Certifying the spin gap of uracil in the Hubbard model

The molecule is C₄H₄N₂O₂, with the SMILES O=C1C=CNC(=O)N1. Its eight heavy atoms, numbered in that order, have one π orbital each, and the eight bonds are 1–2–…–7, 2–8 and 6–8. The Hamiltonian is H = −t Σ hᵢⱼ + Σ εᵢnᵢ + U Σ nᵢ↑nᵢ↓, where hᵢⱼ = Σσ (c†ᵢσ cⱼσ + h.c.) hops along a bond. Here t = 1 and U = 4, so energies are in units of t. The site energy εᵢ is −1 on oxygens 1 and 7, −3.5 on nitrogens 5 and 8, and 0 elsewhere.

For 10 π electrons in this finite lattice model, E(S) is the lowest energy with total spin S. Which spin lies lowest, and by how much?

Bounds are rounded outwards (lower ones down, upper ones up). Gaps and percentages come from the rounded numbers.

The Hückel levels are −4.278, −3.778, −1.792, −1.401, −0.891, 0.542, 0.920 and 1.679, so 10 free electrons close a shell below a gap of 1.433. Atom by atom, the frontier orbitals are (0.55, −0.06, −0.62, −0.49, 0.18, 0.02, −0.18, 0.02) at −0.891 and (0.36, −0.56, −0.21, 0.68, −0.16, −0.05, 0.03, 0.15) at 0.542.

S | multiplets | free electrons | E(S) ≤ (numerical eigenvector)
0 | 1,176 | −24.28 | −12.062
1 | 1,512 | −22.85 | −11.476
2 | 420 | −20.53 | −10.548
3 | 28 | −17.06 | −9.055

The trial states suggest Δ = E(1) − E(0) ≈ 0.586, but a positive lower bound on Δ needs a lower bound on E(1) above −12.062. We minimize ⟨H⟩ over moments for which ⟨A†B⟩ is a positive semidefinite matrix, and verify the dual solution in interval arithmetic. The sector enters as ⟨A†Z⟩ = 0 for Z = Σnᵢ − 10 and the total Sᶻ − S and S⁺, which annihilate a multiplet's top state. Rung 0 draws A and B from 1, cᵢσ, nᵢ, nᵢ↑nᵢ↓, cᵢ↑cᵢ↓ and the spins Sᵢ, and each later rung adds a family, all together with adjoints, spin-rotated images and i ↔ j.

rung | added | moments | seconds | E(0) ≥ | E(1) ≥ | Δ ≥ | Δ ≤
0 | – | 212 and 388 | 0.3 | −15.607 | −14.416 | −2.354 | 4.131
1 | nᵢ↓cᵢ↑ on the 8 atoms | 296 and 556 | 0.4 | −12.444 | −12.008 | 0.054 | 0.968
2 | Sᶻᵢcⱼ↑ + S⁻ᵢcⱼ↓ on the 8 bonds | 590 and 1174 | 2.0 | −12.174 | −11.617 | 0.445 | 0.698
3 | Sᶻᵢcₖ↑ + S⁻ᵢcₖ↓ on the 10 pairs i, k two bonds apart | 1189 and 2543 | 14 | −12.120 | −11.583 | 0.479 | 0.644
4 | c†ⱼ↓cᵢ↑cᵢ↓ on the 8 bonds | 1795 and 3827 | 35 | −12.111 | −11.563 | 0.499 | 0.635
5 | c†ᵢσ cⱼσ′ and cᵢσ cⱼσ′ on the 8 bonds | 2015 and 4441 | 51 | −12.100 | −11.544 | 0.518 | 0.624

Rung 1 is the first to prove Δ > 0, and the last bracket is 18% as wide as the expected gap. For the other spins, rung 1 without the condition on S⁺ gives E(S) ≥ −10.927 for all S ≥ 2. So the ground state is a singlet, and these bounds put every other spin at least 0.518 higher. Here the sectors are small enough for verified Cholesky factorizations of H − E. With the numerical eigenvectors they give −12.0623 ≤ E(0) ≤ −12.0622 and −11.4769 ≤ E(1) ≤ −11.4768, so 0.5853 ≤ Δ ≤ 0.5855. The differences of each rung's two lower bounds, 0.436, 0.557, 0.537, 0.548 and 0.556 from rung 1 on, are only estimates. At rung 2, a rotation-invariant mixture with only ⟨S²⟩ ≥ 2 has 590 moments and gives E(1) ≥ −12.177, a loss of 0.560. Keeping Sᶻ = 1 but dropping the condition on S⁺ gives −11.617, with no loss at these digits.

Some uncertified moments at rung 5, beside the trial states', are:

moment | S = 0, optimum | S = 0, trial | S = 1, optimum | S = 1, trial
⟨Sᶻ₁⟩ | 0.000 | 0.000 | 0.345 | 0.384
⟨Sᶻ₂⟩ | 0.000 | 0.000 | 0.066 | 0.062
⟨Sᶻ₃⟩ | 0.000 | 0.000 | 0.126 | 0.127
⟨Sᶻ₄⟩ | 0.000 | 0.000 | 0.339 | 0.387
⟨Sᶻ₅⟩ | 0.000 | 0.000 | 0.029 | 0.028
⟨Sᶻ₆⟩ | 0.000 | 0.000 | 0.028 | 0.0001
⟨Sᶻ₇⟩ | 0.000 | 0.000 | 0.055 | 0.003
⟨Sᶻ₈⟩ | 0.000 | 0.000 | 0.012 | 0.009
⟨h₁₂⟩ | 1.323 | 1.349 | 0.768 | 0.707
⟨h₂₃⟩ | 0.716 | 0.679 | 1.083 | 1.141
⟨h₂₈⟩ | 0.590 | 0.579 | 0.567 | 0.534
⟨h₃₄⟩ | 1.300 | 1.317 | 0.669 | 0.572
⟨h₄₅⟩ | 0.566 | 0.541 | 0.554 | 0.516
⟨h₅₆⟩ | 0.597 | 0.581 | 0.610 | 0.583
⟨h₆₇⟩ | 1.424 | 1.438 | 1.313 | 1.434
⟨h₆₈⟩ | 0.582 | 0.573 | 0.598 | 0.575
electrons per orbital at −1.401 | 1.755 | 1.763 | 1.653 | 1.711
electrons per orbital at −0.891 | 1.641 | 1.635 | 1.202 | 1.149
electrons per orbital at 0.542 | 0.398 | 0.393 | 0.893 | 0.950
electrons per orbital at 0.920 | 0.281 | 0.277 | 0.341 | 0.281